Density-matrix bounds for phosphinoallene (H₂CCCHPH₂) as it twists about C1–C3, (6e, 6o)

The model geometry is C1, with these bond lengths in Å: C1–C2 1.29; C2–C3 1.30; C3–P 1.84; C1–H1 1.08; C1–H2 1.08; C3–H3 1.08; P–H4 1.40; P–H5 1.40. Angles: C1–C2–C3 180°, C2–C3–P 122°, H3–C3–P 114°, H4–P–C3 95°, H5–P–C3 96°, H1–C1–C2 122°, H2–C1–C2 122°. Dihedrals: C2–C3–P–H4 −109°, H5–P–C3–C2 −16°, H1–C1–C3–P 92°, H2–C1–C3–P −86°, H3–C3–P–H4 75°. From there the two halves turn rigidly about C1–C3, until the dihedral H1–C1–C3–P is θ = 0°, 30°, 60°, 90°, 120°, 150° and 180°. At each point H is the Coulomb Hamiltonian of 6 electrons in the 6 natural orbitals of a singlet CASSCF/6-31G solution, with 16 inner orbitals kept full. This finite model is defined by its integrals in double precision, and its lower bounds say nothing about the continuum.

Orbitals at 90° (main atomic weights):
1: σ(C1–C2); C1 2p 39%, C2 2p 27%, C2 2s 23%
2: π(C1–C2); C1 2p 53%, C2 2p 46%
3: π(C2–C3); C3 2p 52%, C2 2p 45%
4: π*(C2–C3); C2 2p 50%, C3 2p 45%
5: π*(C1–C2); C2 2p 50%, C1 2p 46%
6: σ*(C1–C2); C2 2s 35%, C1 2p 26%, C1 2s 23%

E(θ) is H's lowest singlet eigenvalue, in millihartree (mEh) from −457.061 hartree. The correlation energy will mean its depth below the restricted Hartree–Fock solution of H that is reached from Φ, the closed-shell determinant of these orbitals with most weight in that state. How do the lower bounds hold up along this path, and do MP2 or coupled cluster fall below them?

Energy bounds are rounded outwards (lower ones down, upper ones up), and MP2, CCSD and CCSD(T) energies towards E. The bounds' gaps, and the percentages that follow, come from the printed numbers.

⟨H⟩ is linear in the one- and two-electron density matrices (the moments), so its minimum under conditions that every state obeys is a lower bound, here certified in interval arithmetic. The minimizing moments are called the optimum. With annihilators a, occupations n = a†a and their total N, ⟨B†B⟩ ≥ 0 for any linear combination B of monomials aa (D), a†a† (Q) or a†a (G). For aaa (T1) or a†aa (T2), the three-electron terms cancel in ⟨B†B + BB†⟩ ≥ 0. The moments are spin-invariant, and obey the sum rules ⟨X(N − 6)⟩ = ⟨XS_z⟩ = 0 for X = 1 or a†a.

Full CI gives the trial state Ψ, which is numerically exact, so the gaps below are the lower bounds' own slack.
θ | natural occupations | weight of Φ | correlation energy | E ≤
0° | 1.98 1.91 1.20 0.80 0.09 0.02 | 0.56 | 113 | 10.234
30° | 1.98 1.93 1.86 0.14 0.07 0.02 | 0.89 | 90.4 | −31.533
60° | 1.98 1.93 1.91 0.09 0.07 0.02 | 0.91 | 85.8 | −70.197
90° | 1.98 1.93 1.92 0.08 0.07 0.02 | 0.92 | 84.3 | −84.659
120° | 1.98 1.93 1.91 0.09 0.07 0.02 | 0.92 | 85.2 | −73.409
150° | 1.98 1.93 1.87 0.13 0.07 0.02 | 0.89 | 89.0 | −37.579
180° | 1.98 1.91 1.20 0.80 0.09 0.02 | 0.56 | 113 | 10.228

Lower bounds, with each gap as a share of the correlation energy:
θ | DQ | DQG | DQG+T1 | DQG+T1+T2
0° | −124.3 (119%) | 1.00 (8.2%) | 8.924 (1.2%) | 10.069 (0.15%)
30° | −193.5 (179%) | −38.70 (7.9%) | −32.869 (1.5%) | −31.682 (0.16%)
60° | −239.9 (198%) | −76.12 (6.9%) | −71.328 (1.3%) | −70.333 (0.16%)
90° | −256.3 (204%) | −90.23 (6.6%) | −85.761 (1.3%) | −84.797 (0.16%)
120° | −243.6 (200%) | −79.25 (6.9%) | −74.532 (1.3%) | −73.546 (0.16%)
150° | −201.3 (184%) | −44.51 (7.8%) | −38.875 (1.5%) | −37.726 (0.17%)
180° | −124.3 (119%) | 1.00 (8.2%) | 8.918 (1.2%) | 10.063 (0.15%)
mean seconds | 0.04 | 0.08 | 0.2 | 1.1

Next is the DQG optimum, uncertified. An eigenvalue is the least value of a condition's mean square over B with coefficients of norm 1 (– if above −10⁻⁵).
θ | DQG gap | largest difference from Ψ's occupations | T1 eigenvalue | T2 eigenvalue | gap closed by T1
0° | 9.234 | 0.021 | −0.0065 | −0.0097 | 86%
30° | 7.167 | 0.017 | −0.0077 | −0.011 | 81%
60° | 5.923 | 0.0099 | −0.0069 | −0.010 | 81%
90° | 5.571 | 0.0063 | −0.0066 | −0.0097 | 80%
120° | 5.841 | 0.0092 | −0.0068 | −0.010 | 81%
150° | 6.931 | 0.016 | −0.0075 | −0.011 | 81%
180° | 9.228 | 0.021 | −0.0065 | −0.0097 | 86%

At 0°, where the DQG gap is largest in mEh, Ψ has the leading weights |222000⟩ 0.558, |220200⟩ 0.363, |211110⟩ 0.051 (digits are occupations of that point's natural orbitals, in order). The DQG optimum violates T1, for example on orbitals 1 [σ(C1–C2)], 3, 4 [nonbonding] and 6 [σ*(C1–C2)]. Take B₁ = a₆↓a₆↑a₃↑ and B₂ = a₆↑a₄↓a₁↑ (braces are anticommutators).
rounded mean of | Ψ | DQG
{B₁†, B₁} = n₃↑n₆↑n₆↓ + (1−n₃↑)(1−n₆↑)(1−n₆↓) = 1 − n₃↑ − n₆↑ − n₆↓ + n₃↑n₆↑ + n₃↑n₆↓ + n₆↑n₆↓ | 0.3966 | 0.3874
{B₂†, B₂} = n₁↑n₄↓n₆↑ + (1−n₁↑)(1−n₄↓)(1−n₆↑) | 0.0036 | 0.0000
{B₁†, B₂} = −[n₆↑ + (1−n₆↑)]a†₃↑a†₆↓a₄↓a₁↑ = −a†₃↑a†₆↓a₄↓a₁↑ | 0.0266 | 0.0287
In the last column B₂ has a mean square of about zero, which by Cauchy–Schwarz leaves no room for such a cross term. For B = B₁ − 9B₂, ⟨B†B + BB†⟩ = 0.3874 + 81×0.0000 − 18×0.0287 = −0.1292, against 0.2094 in Ψ. Alone, this 2×2 block gives E ≥ 1.35, closing 3.8% of the gap.

That optimum also violates T2, for example on orbitals 1 [σ(C1–C2)], 5 [π*(C–C)] and 6 [σ*(C1–C2)]. Take B₁ = a†₅↑a₆↑a₁↑ and B₂ = a†₅↓a₆↑a₁↓.
rounded mean of | Ψ | DQG
{B₁†, B₁} = n₁↑(1−n₅↑)n₆↑ + (1−n₁↑)n₅↑(1−n₆↑) = n₅↑ − n₁↑n₅↑ + n₁↑n₆↑ − n₅↑n₆↑ | 0.0029 | 0.0010
{B₂†, B₂} = n₁↓(1−n₅↓)n₆↑ + (1−n₁↓)n₅↓(1−n₆↑) | 0.0023 | 0.0001
{B₁†, B₂} = −[n₆↑ + (1−n₆↑)]a†₁↑a†₅↓a₅↑a₁↓ = −a†₁↑a†₅↓a₅↑a₁↓ | −0.0009 | −0.0025
In the last column the cross term's size exceeds the Cauchy–Schwarz limit √(0.0010×0.0001) = 0.0003. For B = B₁ + B₂, ⟨B†B + BB†⟩ = 0.0010 + 0.0001 − 2×0.0025 = −0.0039, against 0.0034 in Ψ. Alone, this 2×2 block gives E ≥ 1.23, closing 2.5% of the gap.

At 90°, Ψ has the leading weights |222000⟩ 0.919, |220200⟩ 0.036, |202020⟩ 0.027. The DQG optimum violates T2, for example on orbitals 2 [π(C1–C2)], 3 [π(C2–C3)], 4 [π*(C2–C3)] and 5 [π*(C1–C2)]. Take B₁ = a†₅↓a₄↓a₄↑ and B₂ = a†₂↓a₄↑a₃↓.
rounded mean of | Ψ | DQG
{B₁†, B₁} = n₄↑n₄↓(1−n₅↓) + (1−n₄↑)(1−n₄↓)n₅↓ = n₅↓ + n₄↑n₄↓ − n₄↑n₅↓ − n₄↓n₅↓ | 0.068 | 0.069
{B₂†, B₂} = (1−n₂↓)n₃↓n₄↑ + n₂↓(1−n₃↓)(1−n₄↑) | 0.002 | −0.001
{B₁†, B₂} = −[n₄↑ + (1−n₄↑)]a†₂↓a†₄↓a₅↓a₃↓ = −a†₂↓a†₄↓a₅↓a₃↓ | 0.009 | 0.013
The last column's −0.001 for B₂ is already impossible, and the cross term makes it worse. For B = B₁ − 4B₂, ⟨B†B + BB†⟩ = 0.069 − 16×0.001 − 8×0.013 = −0.051, against 0.028 in Ψ. Alone, this 2×2 block gives E ≥ −89.96, closing 4.8% of the gap.

That optimum also violates T1, for example on orbitals 2 [π(C1–C2)], 3 [π(C2–C3)], 4 [π*(C2–C3)] and 5 [π*(C1–C2)]. Take B₁ = a₄↓a₄↑a₂↑ and B₂ = a₅↓a₄↑a₃↑.
rounded mean of | Ψ | DQG
{B₁†, B₁} = n₂↑n₄↑n₄↓ + (1−n₂↑)(1−n₄↑)(1−n₄↓) = 1 − n₂↑ − n₄↑ − n₄↓ + n₂↑n₄↑ + n₂↑n₄↓ + n₄↑n₄↓ | 0.0683 | 0.0710
{B₂†, B₂} = n₃↑n₄↑n₅↓ + (1−n₃↑)(1−n₄↑)(1−n₅↓) | 0.0017 | 0.0004
{B₁†, B₂} = [n₄↑ + (1−n₄↑)]a†₂↑a†₄↓a₅↓a₃↑ = a†₂↑a†₄↓a₅↓a₃↑ | −0.0090 | −0.0154
In the last column the cross term's size exceeds the Cauchy–Schwarz limit √(0.0710×0.0004) = 0.0053. For B = B₁ + 3B₂, ⟨B†B + BB†⟩ = 0.0710 + 9×0.0004 − 6×0.0154 = −0.0178, against 0.0296 in Ψ. Alone, this 2×2 block gives E ≥ −90.03, closing 3.6% of the gap.

At 180°, Ψ has the leading weights |222000⟩ 0.558, |220200⟩ 0.362, |211110⟩ 0.051. The DQG optimum violates T1, for example on orbitals 1 [σ(C1–C2)], 3, 4 [nonbonding] and 6 [σ*(C1–C2)]. Take B₁ = a₆↓a₆↑a₃↑ and B₂ = a₆↑a₄↓a₁↑.
rounded mean of | Ψ | DQG
{B₁†, B₁} = n₃↑n₆↑n₆↓ + (1−n₃↑)(1−n₆↑)(1−n₆↓) = 1 − n₃↑ − n₆↑ − n₆↓ + n₃↑n₆↑ + n₃↑n₆↓ + n₆↑n₆↓ | 0.3963 | 0.3871
{B₂†, B₂} = n₁↑n₄↓n₆↑ + (1−n₁↑)(1−n₄↓)(1−n₆↑) | 0.0036 | 0.0000
{B₁†, B₂} = −[n₆↑ + (1−n₆↑)]a†₃↑a†₆↓a₄↓a₁↑ = −a†₃↑a†₆↓a₄↓a₁↑ | 0.0266 | 0.0287
In the last column B₂ has a mean square of about zero, which by Cauchy–Schwarz leaves no room for such a cross term. For B = B₁ − 9B₂, ⟨B†B + BB†⟩ = 0.3871 + 81×0.0000 − 18×0.0287 = −0.1295, against 0.2091 in Ψ. Alone, this 2×2 block, the better of two tried, gives E ≥ 1.34, closing 3.7% of the gap.

MP2, CCSD (iterated from the CISD amplitudes) and CCSD(T) are floating-point values for the same H, on the restricted Hartree–Fock solution that Φ relaxes to. A value below a lower bound is marked with the first rung that shows it. Unmarked values lie above E.
θ | HOMO–LUMO gap (hartree) | MP2 | CCSD | CCSD(T)
0° | 0.32 | 73.5 | 9.35 < DQG+T1+T2 | −2.5 < DQG
30° | 0.47 | 1.4 | −31.26 | −31.471
60° | 0.58 | −42.2 | −70.024 | −70.091
90° | 0.65 | −58.1 | −84.505 | −84.550
120° | 0.59 | −45.9 | −73.241 | −73.302
150° | 0.49 | −5.9 | −37.33 | −37.501
180° | 0.32 | 73.4 | 9.35 < DQG+T1+T2 | −2.4 < DQG
CCSD is below this H's exact energy at 0° and 180°, at 0° by at least 10.069 − 9.35 = 0.719 mEh (0.64% of the correlation energy). CCSD(T) is below this H's exact energy at 0° and 180°, at 0° by at least 10.069 − (−2.5) = 12.569 mEh (11% of the correlation energy).

One point's lower bound and another's upper bound enclose E(0°) − E(90°), which the trial energies put at 94.893.
conditions | at least | at most | width over that
DQG | 1.00 − (−84.659) = 85.659 | 10.234 − (−90.23) = 100.464 | 16%
DQG+T1 | 8.924 − (−84.659) = 93.583 | 10.234 − (−85.761) = 95.995 | 2.5%
DQG+T1+T2 | 10.069 − (−84.659) = 94.728 | 10.234 − (−84.797) = 95.031 | 0.32%
DQG proves that 90° is the lowest of these points in this orbital space, whereas DQ cannot rule out 0°, 30°, 60°, 120°, 150° or 180°.